Hydrogen in a spherical cavity: Temple and Lehmann bounds

In atomic units, H = −½∇² − 1/r acts in the 3D continuum region r < 10, with ψ = 0 at r = 10. Enclose E, the lowest level with ℓ = 2. Levels are counted within that sector.

Bounds, including intermediate ones, are rounded outwards (lower ones down, upper ones up). Gaps and percentages come from the printed numbers.

If E < ρ ≤ E₂, the second level, then (H − E)(H − ρ) ≥ 0. That gives Temple's E ≥ ⟨H⟩ − variance/(ρ − ⟨H⟩) whenever ⟨H⟩ < ρ. Removing the wall at r = 10 lowers every level, to the Coulomb level n = 2 + 2 = 4, so E₂ ≥ −1²/(2·4²) = −0.03125. A share 0.37 of the kinetic energy holds −1/r above its level n = 3, −(1/18)/0.37. The other 0.63 sees the empty cavity, whose second level exceeds 0.4135, so E₂ ≥ 0.63·0.4135 − (1/18)/0.37 ≥ 0.1103. The tangent 1/r ≤ 2/r² + 1/8 turns the empty cavity's Bessel order 5/2 into 3/2. That function's second positive zero exceeds 7.725, so E₂ ≥ 7.725²/200 − 1/8 ≥ 0.1733. Rounding down, take ρ = 0.17.

Put r = 10x and write the radial function as r² f(x). On 0 < x < 1,
  Hf = [−x f″ − 6f′ − 20f]/(200x).
The measure is x⁶ dx, and f needs f(1) = 0. The first three basis functions are
  f₁ = 1 − x,  Hf₁ = −(7/100)/x + 1/10
  f₂ = x − x²,  Hf₂ = −(3/100)/x − 3/100 + (1/10)x
  f₃ = x² − x³,  Hf₃ = −7/100 + (1/50)x + (1/10)x²
i, j | ⟨fᵢ, fⱼ⟩ | ⟨fᵢ, Hfⱼ⟩ | ⟨Hfᵢ, Hfⱼ⟩
1, 1 | 1/252 | 1/8400 | 79/1050000
1, 2 | 1/360 | 1/7200 | 2/21875
2, 2 | 1/495 | 1/6300 | 709/6300000
1, 3 | 1/495 | 1/7200 | 37/360000
2, 3 | 1/660 | 7/44000 | 323/2520000
3, 3 | 1/858 | 2/12375 | 293/1980000

Alone, f₁ has ⟨H⟩ = 3/100 ≈ 0.030 and variance 0.01806. Subtracting 0.01806/0.14 ≈ 0.129 gives E ≥ −0.099.
The 2×2 secular equation 8400ε² − 2760ε − 11 = 0 has roots −0.0039383 and 0.33251 (rounded up), so E ≤ −0.0039383. Lehmann's vector, which maximizes the Temple bound, is near
  f = 4f₁ − 3f₂ = 4 − 7x + 3x²,
  Hf = −(19/100)/x + 49/100 − (3/10)x,
with ⟨H⟩ = 0 ≈ 0.000000 and variance 0.0014913. Subtracting 0.0014913/0.17 ≈ 0.008772 gives E ≥ −0.00878.
The 3×3 secular equation 350000ε³ − 368500ε² + 59125ε + 429 = 0 has roots −0.0069525, 0.20664 and 0.85318 (rounded up), so E ≤ −0.0069525. Lehmann's vector is near
  f = 8f₁ − 11f₂ + 4f₃ = 8 − 19x + 15x² − 4x³,
  Hf = −(23/100)/x + 17/20 − (51/50)x + (2/5)x²,
with ⟨H⟩ = −13/2174 ≈ −0.005980 and variance 2.626e-4. Subtracting 2.626e-4/0.1760 ≈ 0.001492 gives E ≥ −0.00748.

More polynomials close the gap, which is given relative to Δ = E₂ − E ≈ 0.210:
functions | Ritz upper | Temple with Ritz's vector | Lehmann lower | gap/Δ | seconds
1 | 0.04 | −0.10 | −0.10 | 0.67 | 0.001
2 | −0.0039 | −0.0210 | −0.0085 | 0.022 | 0.002
3 | −0.00695 | −0.00853 | −0.00744 | 0.0023 | 0.003
4 | −0.007089 | −0.007148 | −0.007115 | 1.2e-4 | 0.004
6 | −0.0070927837 | −0.0070927942 | −0.0070927881 | 2.1e-8 | 0.006

The lower bound that each floor gives, with three functions (the last is min Hψ/ψ for a polynomial with one node):
floor | ρ | Lehmann
free atom | −0.03125 | no bound
shared kinetic energy | 0.1103 | −0.007854
inverse-square tangent | 0.1733 | −0.007419
local energy | 0.202 | −0.007174
At ρ = 0.17, raising the lower bound from −0.00744 to −0.0070927881 closes 71% of the 3-function gap.

Local-energy bounds on the same level as the outer wall moves:
outer wall's r | lower | upper
7 | 0.09658 | 0.09659
9 | 0.01400 | 0.01401
10 | −0.00710 | −0.00709
13 | −0.03819 | −0.03818
The level crosses zero between r = 9 and 10.